Moment bounds for ions of spin 1 and 3/2 joined by a ligand at 80°

The cluster has seven orbitals and nine electrons, with model parameters in eV:
- ion A: orbitals d₁ and d₂ at ε = −4.4; U = 4, J = 0.8
- ligand L: orbitals x and y at ε = −6; U = 4, J = 1.2
- ion B: orbitals d₁, d₂ and d₃ at ε = −6.8; U = 4, J = 0.8
Each atom has Σ εᵢnᵢ + U Σ nᵢ↑nᵢ↓, plus Kanamori's (U − 5J/2)nᵢnⱼ − 2J Sᵢ·Sⱼ + J(c†ᵢ↑c†ᵢ↓cⱼ↓cⱼ↑ + h.c.) for each pair of its orbitals. The hopping −t Σσ (c†ᵢσ cⱼσ + h.c.) has t = 0.51 for A(d₁)–L(x); t = −0.51 for B(d₁)–L(x); t = 0.61 for A(d₁)–L(y) and B(d₁)–L(y); t = −0.1 for A(d₁)–B(d₁).

E(S) is this finite model's lowest energy with total spin S, measured from −34.8 eV, the rounded minimum without hopping. Do high-degree operators on single atoms or bilinears between atoms give the better lower bound?

Bounds are rounded outwards (lower ones down, upper ones up). Gaps and percentages come from the printed numbers, and those marked ≤ are rounded up.

Writing n(s) for n electrons with spin s, the interacting atoms have these lowest energies at and near their fillings:
- A: 1(1/2) at −4.4; 2(0) at −5.6; 2(1) at −7.2; 3(1/2) at −5.2
- L: 2(0) at −9.2; 2(1) at −11.6; 3(1/2) at −12; 4(0) at −12
- B: 2(0) at −10.4; 2(1) at −12; 3(1/2) at −13.2; 3(3/2) at −15.6; 4(0) at −12; 4(1) at −13.6

Without hopping, a lowest state has 2(1) on A, 4(0) on L and 3(3/2) on B, at −7.2 − 12 − 15.6. With it, numerical eigenvectors give E(1/2) ≤ −0.55232, E(3/2) ≤ −0.55050 and E(5/2) ≤ −0.54746. For certified lower bounds we minimize ⟨H⟩ over symmetric moments that make ⟨X†Y⟩ positive semidefinite for X and Y in one list for the whole cluster, in a state annihilated by Σnᵢ − 9, by the total Sᶻ − S and S⁺, and by operators that lead to an impossible sector. The list always has 1, c, c† and the bilinears within each atom.

One route adds the bilinears between atoms, which gives the D, Q and G conditions. The other makes each interacting atom's density matrix positive, and adds the spin-½ parts of its cubic operators c†cc and quintic ones c†c†ccc, with adjoints, in which just one orbital, a hopping one, appears an odd number of times. For example, with A's orbitals numbered in order, the commutator of c₁↑ with that atom's energy is −4.4c₁↑ + 4n₁↓c₁↑ + 1.6n₂↑c₁↑ + 2.4n₂↓c₁↑ − 0.8S⁻₂c₁↓ + 0.8c†₁↓c₂↓c₂↑. Spin dressing adds Sᶻc↑ + S⁻c↓, with an ion's spin and another atom's hopping electron.

constraints | moments for each S | seconds | E(1/2) ≥ | E(3/2) ≥ | E(5/2) ≥ | gap/|E(1/2)|
atomic density matrices | 211, 211, 211 | 0.8 | −0.857 | −0.744 | −0.5518 | 55%
those + cubic | 451, 451, 451 | 2.2 | −0.6044 | −0.5911 | −0.54747 | 9.4%
those + cubic + quintic | 1335, 1335, 1335 | 28 | −0.5996 | −0.5881 | −0.54747 | 8.6%
DQG | 359, 359, 359 | 1.2 | −0.5535 | −0.55056 | −0.54747 | 0.21%
DQG + atomic density matrices | 409, 409, 409 | 2.9 | −0.55331 | −0.55056 | −0.54747 | 0.18%
both routes | 1453, 1453, 1453 | 40 | −0.55322 | −0.55053 | −0.54747 | 0.16%
both + spin dressing | 1807, 1807, 1807 | 77 | −0.55261 | −0.55053 | −0.54747 | 0.053%

For the doublet, which hopping takes down to −0.552 eV, the atomic route leaves 40 times the gap that DQG does. The trial states put the quartet 1.82 meV above the doublet, and the table proves at least 1.79 meV. These are some uncertified optimal moments for S = 1/2, each rounded on its own, where a hop is Σσ (c†c + h.c.).

mean of | first row | with cubic | DQG | last row | trial state, symmetrized
electrons in A(d₁) | 1.000 | 1.045 | 1.101 | 1.100 | 1.100
electrons in A(d₂) | 1.087 | 1.111 | 1.000 | 1.000 | 1.000
electrons in L(x) | 1.967 | 1.894 | 1.925 | 1.926 | 1.926
electrons in L(y) | 1.745 | 1.847 | 1.871 | 1.872 | 1.872
electrons in B(d₁) | 1.000 | 1.060 | 1.102 | 1.101 | 1.101
electrons in B(d₂) | 1.101 | 1.022 | 1.000 | 1.000 | 1.000
spin squared on A | 1.891 | 1.798 | 1.871 | 1.871 | 1.871
spin squared on B | 3.398 | 3.565 | 3.568 | 3.569 | 3.570
hop A(d₁)–L(x) | 0.131 | 0.435 | 0.349 | 0.347 | 0.346
hop A(d₁)–L(y) | 0.944 | 0.566 | 0.498 | 0.498 | 0.498
hop A(d₁)–B(d₁) | −1.490 | −0.151 | −0.160 | −0.162 | −0.162
hop L(x)–B(d₁) | −0.131 | −0.424 | −0.349 | −0.346 | −0.346
spin product of A and B | −2.185 | −2.233 | −2.286 | −2.288 | −2.289

Scaling every hopping changes the comparison as follows, leaving out S = 5/2 (within 1 meV throughout).

S | factor | E(S) ≤ | with cubic | gap | DQG | gap
1/2 | 0.25 | −0.039463 | −0.04002 | 1.4% | −0.039513 | 0.13%
1/2 | 0.5 | −0.15298 | −0.1580 | 3.3% | −0.15316 | 0.12%
1/2 | 2 | −1.7406 | −2.054 | 18% | −1.7486 | 0.46%
1/2 | 4 | −5.5389 | −6.073 | 9.6% | −5.6247 | 1.5%
3/2 | 0.25 | −0.039293 | −0.03985 | 1.4% | −0.039294 | ≤0.01%
3/2 | 0.5 | −0.15230 | −0.1570 | 3.1% | −0.15232 | ≤0.02%
3/2 | 2 | −1.73520 | −1.971 | 14% | −1.73562 | 0.024%
3/2 | 4 | −5.4839 | −5.738 | 4.6% | −5.4873 | 0.062%